Quantum Max Cut on a graph with 8 vertices and 16 edges

On 8 qubits, hᵢⱼ = (1 − SWAPᵢⱼ)/2 projects on a singlet. Bound the top eigenvalue λ of Σ hᵢⱼ over the 16 edges 1–2, 1–3, 1–5, 2–3, 2–7, 3–4, 4–5, 4–6, 4–7, 4–8, 5–6, 5–7, 5–8, 6–7, 6–8, 7–8.

Bounds are rounded outwards (lower ones down, upper ones up). Percentages come from the printed bounds, and the share of λ that the matching achieves is rounded down.

Any state's score bounds λ from below. A maximum cut, {1,3,6,7,8} | {2,4,5}, misses 1–3, 4–5, 6–7, 6–8, 7–8, and scores 11/2 as a product state. Singlets on the matching 1–3, 2–7, 4–8, 5–6 leave 1/4 on the other edges, and score 4 + 12/4 = 7.

From above, a star of d edges has Σh ≤ (d+1)/2, so the positive parts of 2⟨h⟩ − 1 form a fractional matching. Its dual, yᵢ + yⱼ ≥ 1 with y = 1/2 on every vertex, gives λ ≤ (16 + 4)/2 = 10.

Squares of Hermitian operators are nonnegative, and expand by h² = h and {hᵢⱼ, hᵢₖ} = (hᵢⱼ + hᵢₖ − hⱼₖ)/2. Images are under the 12 symmetries generated by (1 2)(5 7), (6 8) and (1 2 3)(4 5 7).
  (9 − 4(h₁₂ + h₁₃) − 6h₁₅)² = 81 − 36(h₁₂ + h₁₃) − 48h₁₅ − 8h₂₃ − 12(h₂₅ + h₃₅), weight 4, 3 images
  (8 − 3(h₁₅ + h₄₅ + h₅₇) − 4(h₅₆ + h₅₈))² = 64 − 18(h₁₅ + h₄₅ + h₅₇) − 22(h₅₆ + h₅₈) − 4.5(h₁₄ + h₁₇ + h₄₇) − 6(h₁₆ + h₁₈ + h₄₆ + h₄₈ + h₆₇ + h₇₈) − 8h₆₈, weight 7, 3 images
  (9 − 4(h₄₆ + h₅₆ + h₆₇) − 6h₆₈)² = 81 − 28(h₄₆ + h₅₆ + h₆₇) − 36h₆₈ − 8(h₄₅ + h₄₇ + h₅₇) − 12(h₄₈ + h₅₈ + h₇₈), weight 2, 2 images
The weighted sum is ≥ 0, with constant 3×4×81 + 3×7×64 + 2×2×81 = 2640. Dropping non-edges, each coefficient of −h should reach 318:
  1–2, 1–3, 2–3: 2×4×36 + 4×8 = 320
  1–5, 2–7, 3–4: 4×48 + 7×18 = 318
  4–5, 4–7, 5–7: 2×7×18 + 7×4.5 + 2×2×8 = 315.5, short by 2.5 each
  4–6, 4–8, 5–6, 5–8, 6–7, 7–8: 2×7×6 + 7×22 + 2×28 + 2×12 = 318
  6–8: 3×7×8 + 2×2×36 = 312, short by 6
Since h ≤ 1, λ ≤ (2640 + 13.5)/318 < 8.3444.

Diagonalization certifies 7.80277 ≤ λ ≤ 7.80278. Measured from the lower end, the stars are 28% off and these squares 6.9%. At level k of a hierarchy, a semidefinite program finds the best sum of squares of degree-k polynomials in Paulis or swaps:
  Pauli level 1 (7 moments): λ ≤ 9.2501, 19% off
  swap level 1 (37 moments): λ ≤ 7.8384, 0.46% off
  Pauli level 2 (37 moments): λ ≤ 7.8060, 0.041% off
  swap level 1 plus products of two edges (86 moments, 0.1 s): λ ≤ 7.80278, <0.001% off

Uncertified ⟨h⟩ at swap level 1 (in brackets, the top eigenstate), for one edge of each symmetry class: 0.47 (0.46) on 1–2, 0.83 (0.85) on 1–5, 0.42 (0.46) on 4–5, 0.30 (0.25) on 4–6, 0.86 (1.00) on 6–8.

Total spin 4 scores 0. For each lower total spin S, the top eigenvalue, and its bound from swap level 1 with ⟨hS²⟩ = S(S+1)⟨h⟩ imposed:
  S = 3, irrep [7,1], dimension 8 − 1 = 7: x/2 ≈ 3.207, where x² − 10x + 23 = 0; bound 3.257
  S = 2, irrep [6,2], dimension 28 − 8 = 20: x/2 ≈ 5.589, where x³ − 26x² + 219x − 596 = 0; bound 5.770
  S = 1, irrep [5,3], dimension 56 − 28 = 28: 7.241; bound 7.304
  S = 0, irrep [4,4], dimension 70 − 56 = 14: x/2 ≈ 7.803, where x² − 24x + 131 = 0; bound 7.810
Only S = 0 has a bound reaching λ.

By the printed squares alone, the matching achieves 7/8.3444 ≥ 83.8% of λ.